⁵⁶Fe in Elliott's model with Majorana exchange, spin–orbit coupling and pairing: Casimir bounds

⁵⁶Fe is modelled as six protons and ten neutrons in the pf shell, a finite basis of ten oscillator orbitals, outside ⁴⁰Ca. In MeV,
H = −0.01 Q·Q − 0.5 M − 0.5 Σl·s − 0.4 P,
where Q = Σ √(16π/5) r²Y₂ is Elliott's quadrupole operator within the shell (oscillator length 1), M sums the exchange of positions over all pairs, Σl·s is the spin–orbit coupling, and P is isovector pairing, which has the eigenvalue 10 on one fully coherent L = S = 0 pair. Bound the ground-state energy E.

Bounds are rounded outwards (lower ones down, upper ones up). Gaps come from the printed numbers.

E is at least the sum of the terms' separate minima, which group theory bounds. Q·Q = 4C − 3L(L + 1) ≤ 4C, with the SU(3) Casimir C = λ² + μ² + λμ + 3λ + 3μ. The orbital symmetry is a Young diagram of 16 boxes, with at most four columns (for the four spin–isospin states), the first two holding at least 10. Its greatest C comes from giving its rows to orbitals (n_z, n_x, n_y) in an extreme order, with λ = Σ(n_z − n_x) and μ = Σ(n_x − n_y). For [4 4 4 2 2],
4·(3,0,0) + 4·(2,1,0) + 4·(2,0,1) + 2·(1,2,0) + 2·(1,1,1) = (32, 10, 6), so (λ, μ) = (22, 4) and C = 666.
Another order gives 4·(3,0,0) + 4·(2,1,0) + 4·(1,2,0) + 2·(2,0,1) + 2·(0,3,0) = (28, 18, 2), so (λ, μ) = (10, 16) and C = 594.
M is fixed by the diagram, as pairs in a row minus pairs in a column: 20 − 26 = −6.
The best eight of the 46 diagrams are:
diagram | quanta | (λ, μ) | C | M | −0.04 C − 0.5 M
[4 4 4 2 2] | (32, 10, 6) | (22, 4) | 666 | −6 | −23.64
[4 4 4 2 1 1] | 4·(3,0,0) + 4·(2,1,0) + 4·(2,0,1) + 2·(1,2,0) + (1,1,1) + (1,0,2) = (32, 9, 7) | (23, 2) | 654 | −8 | −22.16
[4 4 3 3 2] | 4·(3,0,0) + 4·(2,1,0) + 3·(2,0,1) + 3·(1,2,0) + 2·(1,1,1) = (31, 12, 5) | (19, 7) | 621 | −8 | −20.84
[4 4 3 3 1 1] | 4·(3,0,0) + 4·(2,1,0) + 3·(2,0,1) + 3·(1,2,0) + (1,1,1) + (1,0,2) = (31, 11, 6) | (20, 5) | 600 | −10 | −19
[4 4 4 1 1 1 1] | 4·(3,0,0) + 4·(2,1,0) + 4·(2,0,1) + (1,2,0) + (1,1,1) + (1,0,2) + (0,3,0) = (31, 10, 7) | (21, 3) | 585 | −12 | −17.4
[4 4 3 2 2 1] | 4·(3,0,0) + 4·(2,1,0) + 3·(2,0,1) + 2·(1,2,0) + 2·(1,1,1) + (1,0,2) = (31, 10, 7) | (21, 3) | 585 | −12 | −17.4
[4 3 3 3 3] | 4·(3,0,0) + 3·(2,1,0) + 3·(2,0,1) + 3·(1,2,0) + 3·(1,1,1) = (30, 12, 6) | (18, 6) | 540 | −12 | −15.6
[4 4 3 2 1 1 1] | 4·(3,0,0) + 4·(2,1,0) + 3·(2,0,1) + 2·(1,2,0) + (1,1,1) + (1,0,2) + (0,3,0) = (30, 12, 6) | (18, 6) | 540 | −15 | −14.1

Next, l·s is 3/2 in f7/2, 1/2 in p3/2, −1 in p1/2 and −2 in f5/2. Filling in that order with protons and with neutrons, Σl·s ≤ [6·(3/2)] + [8·(3/2) + 2·(1/2)] = 22. The SO(5) quasi-spin Casimir gives P = (16 − v)(30 − v)/8 + [t(t + 1) − T(T + 1)]/2, when v nucleons of isospin t are unpaired. For T ≥ 2, its greatest values are 57 at (v, t, T) = (0, 0, 2), 50 at (0, 0, 4), 47 at (2, 1, 2), 44 at (2, 1, 3) and 43 at (2, 0, 3). Together, E ≥ −23.64 − 0.5·22 − 0.4·57 = −57.44 MeV.

The density-matrix conditions DQG (⟨O†O⟩ ≥ 0 for O quadratic in the nucleon operators) and T1, T2 (⟨O†O + OO†⟩ ≥ 0 for cubic O), averaged over isospin with ⟨T²⟩ ≥ 6, treat the terms together. The caps Q·Q ≤ 2664, M ≤ −6, Σl·s ≤ 22 and P ≤ 57 can be added to them. Gaps to the best upper bound are shares of the quadrupole energy's cap, 26.64 MeV, and the relaxations' means are uncertified.
method | bound | gap | ⟨Q·Q⟩ | ⟨M⟩ | ⟨Σl·s⟩ | ⟨P⟩ | time
separate minima | ≥ −57.44 | 113% | – | – | – | – | –
DQG | ≥ −63.82 | 137% | 4304.95 | −3.00 | 0.00 | 55.67 | 0.3 s
DQG, caps | ≥ −49.27 | 82% | 2664.00 | −6.00 | 9.71 | 51.94 | 0.3 s
DQG, T1, T2 | ≥ −40.57 | 49% | 2473.81 | −5.54 | 6.06 | 38.92 | 31 s
DQG, T1, T2, caps | ≥ −40.49 | 49% | 2433.65 | −6.00 | 6.64 | 39.58 | 29 s
Hartree–Fock | ≤ −27.45 | – | 2445.21 | −6.99 | 4.21 | 11.00 | 0.4 s

The DQG optimum exceeds Q·Q's cap by 1640.95 and M's cap by 3. Adding one cap alone raises its bound to −49.93 for Q·Q and −61.99 for M, and the others change nothing to these digits. With T1 and T2, the optimum exceeds M's cap by 0.46. Bounding only the mean of T² admits states of lower isospin, for which these caps needn't hold. In the best trial state, the terms fall short of their caps by 0.01·(2664 − 2445.21) ≈ 2.19 MeV (Q·Q), 0.5·(−6 − (−6.99)) ≈ 0.50 MeV (M), 0.5·(22 − 4.21) ≈ 8.90 MeV (Σl·s) and 0.4·(57 − 11.00) ≈ 18.40 MeV (P). In all, −40.49 ≤ E ≤ −27.45 MeV, with the lower bound from the row for DQG, T1, T2 and caps, whose own certificate isn't printed.